Moment hierarchy for the spin-1/2 Heisenberg model on the pendant-spin pyrochlore lattice, J = (−1, 0.4)

Spins 1/2 sit on the infinite pyrochlore lattice with one extra site hanging from every site. Its 3D cell has eight sites (A1 to A4, B1 to B4), and A2(0,−1,0) is A2 shifted by (0,−1,0) cells. Each cell's 16 bonds form two symmetry classes:
class 1, J₁ = −1: A1–A2, A1–A2(0,−1,0), A1–A3, A1–A3(−1,0,0), A1–A4, A1–A4(0,0,1), A2–A3, A2–A3(−1,1,0), A2–A4, A2–A4(0,1,1), A3–A4, A3–A4(1,0,1) (making a connected net)
class 2, J₂ = 0.4: A1–B3, A2–B2, A3–B4, A4–B1 (to the pendant sites, making dimers)
H = Σ J Sᵢ·Sⱼ counts each bond once, with ħ = 1. Bound the ground-state energy per site, e.

Bounds and proved ranges are rounded outwards (lower ends down, upper ends up), and a tiny safety margin can shift even round values. Gaps and percentages come from the printed numbers.

Let c₁, c₂ be the means of ⟨S·S⟩ over each class. Then e = −1.5 c₁ + 0.2 c₂. Adding angular momenta shows −c₁ ≥ −1/4 on a bond and c₂ ≥ −3/4 on a bond. Multiplying by 1.5 and 0.2 and summing gives e ≥ −0.5250.

Any state bounds e from above. These repeat a unit along the given cell vectors, perhaps with commuting or disjoint gates on top, so that interval arithmetic can evaluate them on the infinite lattice.
optimized unit | repeated by | e ≤
eight unentangled spins | (1,0,0) (0,1,0) (0,0,1) | −0.425 + 10⁻⁶
eight spins with 16 commuting gates exp(−iθSᶻSᶻ), one a bond, in local axes | (1,0,0) (0,1,0) (0,0,1) | −0.4316
one 16-site cluster | (1,0,0) (0,1,2) (0,1,0) | −0.4325
one 16-site cluster joined by two 4-site gates | (1,0,0) (0,1,2) (0,1,0) | −0.4325

The matrix ⟨P†Q⟩ over any list of operators is positive semidefinite in every state. A ground state averaged over symmetries keeps its energy, so entries can be equated under translations and 48 point operations, and many vanish or coincide by spin symmetries and time reversal. Optimizing over the remaining entries, or moments, is a semidefinite program, whose dual certificate is verified in interval arithmetic. Lists are centred on A1 and B1, with 1 included, and reach is the sum of an operator's sites' distances from the centre, in bonds. For example, with A1, A2, B3 as sites 0 to 2, the matrix's real part, summed over components, includes
P \ Q | S₀ | S₁ | S₂ | iS₀×S₁ | iS₀×S₂
S₀ | 3/4 | c₁ | c₂ | −c₁ | −c₂
S₁ | c₁ | 3/4 | ⟨S₁·S₂⟩ | c₁ | 0
S₂ | c₂ | ⟨S₁·S₂⟩ | 3/4 | 0 | c₂
iS₀×S₁ | −c₁ | c₁ | 0 | 3/8 − (1/2)c₁ | (1/2)⟨S₁·S₂⟩
iS₀×S₂ | −c₂ | 0 | c₂ | (1/2)⟨S₁·S₂⟩ | 3/8 − (1/2)c₂

rung | operators added (how many at each centre) | moments | e ≥ | relative gap to −0.4325 | uncertified c₁, c₂ | seconds
1 | Sᵢ to reach 1 (8+2) | 5 | −1.2751 | 195% | 0.75, −0.75 | <0.1
2 | Sᵢ to reach 3 (98+32) | 82 | −1.2751 | 195% | 0.75, −0.75 | 0.1
3 | Sᵢ·Sⱼ on bonds to reach 6 (193+55) | 335 | −0.4798 | 11% | 0.25, −0.55 | 0.9
4 | Sᵢ×Sⱼ on bonds to reach 4 (55+13) | 450 | −0.4475 | 3.5% | 0.25, −0.39 | 1
5 | rank-2 SᵢSⱼ on bonds to reach 4 (55+13) | 450 | −0.4475 | 3.5% | 0.25, −0.39 | 1
6 | products of spins two steps apart to reach 2 (117+18) | 996 | −0.4391 | 1.5% | 0.24, −0.36 | 4
7 | three-spin products to reach 2 (84+0) | 1226 | −0.4381 | 1.3% | 0.24, −0.35 | 5
8 | Sᵢ·Sⱼ on bonds to reach 7 (343+127); Sᵢ×Sⱼ on bonds to reach 6 (193+55); rank-2 SᵢSⱼ on bonds to reach 6 (193+55); products of spins two steps apart to reach 3 (261+18); three-spin products to reach 3 (188+24) | 3599 | −0.4371 | 1.1% | 0.24, −0.35 | 73
Rank 2 is the symmetric traceless part of the tensor product, and pairs two steps apart get all three products. Three-spin products live on connected triples, as Sᵢ(Sⱼ·Sₖ) and Sᵢ·(Sⱼ×Sₖ). The levels of a bond require −c₁ ≥ −0.25, but rungs 1 and 2 have −0.75 and −0.75. Rung 3 has −0.25.

Starting from rung 7's −0.4381, each group of operators is either dropped or extended by one shell, and the extensions' gains were used to choose rung 8:
operators | e ≥ if dropped | next reach (how many) | moments | e ≥ if extended
Sᵢ | −0.4402 | 4 (224+98) | 1916 | −0.4377
Sᵢ·Sⱼ on bonds | −0.4382 | 7 (343+127) | 1683 | −0.4381
Sᵢ×Sⱼ on bonds | −0.4391 | 5 (127+37) | 1717 | −0.4376
rank-2 SᵢSⱼ on bonds | −0.4381 | 5 (127+37) | 1717 | −0.4381
products of spins two steps apart | −0.4400 | 3 (261+18) | 1895 | −0.4379
three-spin products | −0.4391 | 3 (188+24) | 1453 | −0.4379
Dropping Sᵢ costs most, 0.0021 or 38% of that rung's gap. Adding Sᵢ·Sⱼ on bonds gained 0.7953 at first, but only 0.0001 of that is lost by dropping them now.

Rung 8 raises the −0.5250 worked out above to −0.4371, with a separate certificate that isn't printed. So −0.4371 ≤ e ≤ −0.4325, which is 0.0075 to 0.0121 below the unentangled state's −0.425. Quantum Monte Carlo on 1728 sites at temperature 1/40 gives an uncertified −0.4340 ± 0.0001, 67% of the way from the lower bound to the upper. Minimizing and maximizing a mean under rung 7 and e ≤ −0.4325 bounds it too.
symmetry-averaged mean | rung 8, uncertified | best trial state | proved range
c₁ | 0.245 | 0.245 | ≥ 0.232
c₂ | −0.350 | −0.324 | −0.421 to −0.288
S·S on A1–B1 (2 steps) | −0.273 | not run | −0.295 to −0.242
S·S on A1–A2(−1,0,0) (2 steps) | 0.242 | not run | ≥ 0.216
S·S on A1–A1(1,−1,0) (3 steps) | 0.242 | not run | ≥ 0.194
S·S on A1–B1(−1,0,0) (3 steps) | −0.255 | not run | −0.291 to −0.208
S·S on A1–B3(1,−1,0) (4 steps) | −0.254 | not run | not run

At other values of J₂, rung 7 and a state with commuting gates, its repeating unit and angles chosen afresh for each row, give these bounds, beside the rung's uncertified means:
J₂ | e ≥ | e ≤ | relative gap | c₁ | c₂ | S·S on A1–B1
−0.2 | −0.4001 | −0.3999 | 0.050% | 0.25 | 0.25 | 0.25
0.2 | −0.4046 | −0.4016 | 0.75% | 0.25 | −0.32 | −0.28
0.6 | −0.4755 | −0.4649 | 2.3% | 0.24 | −0.39 | −0.27
0.8 | −0.5168 | −0.5016 | 3.0% | 0.23 | −0.43 | −0.26
1.2 | −0.6102 | −0.5849 | 4.3% | 0.21 | −0.50 | −0.23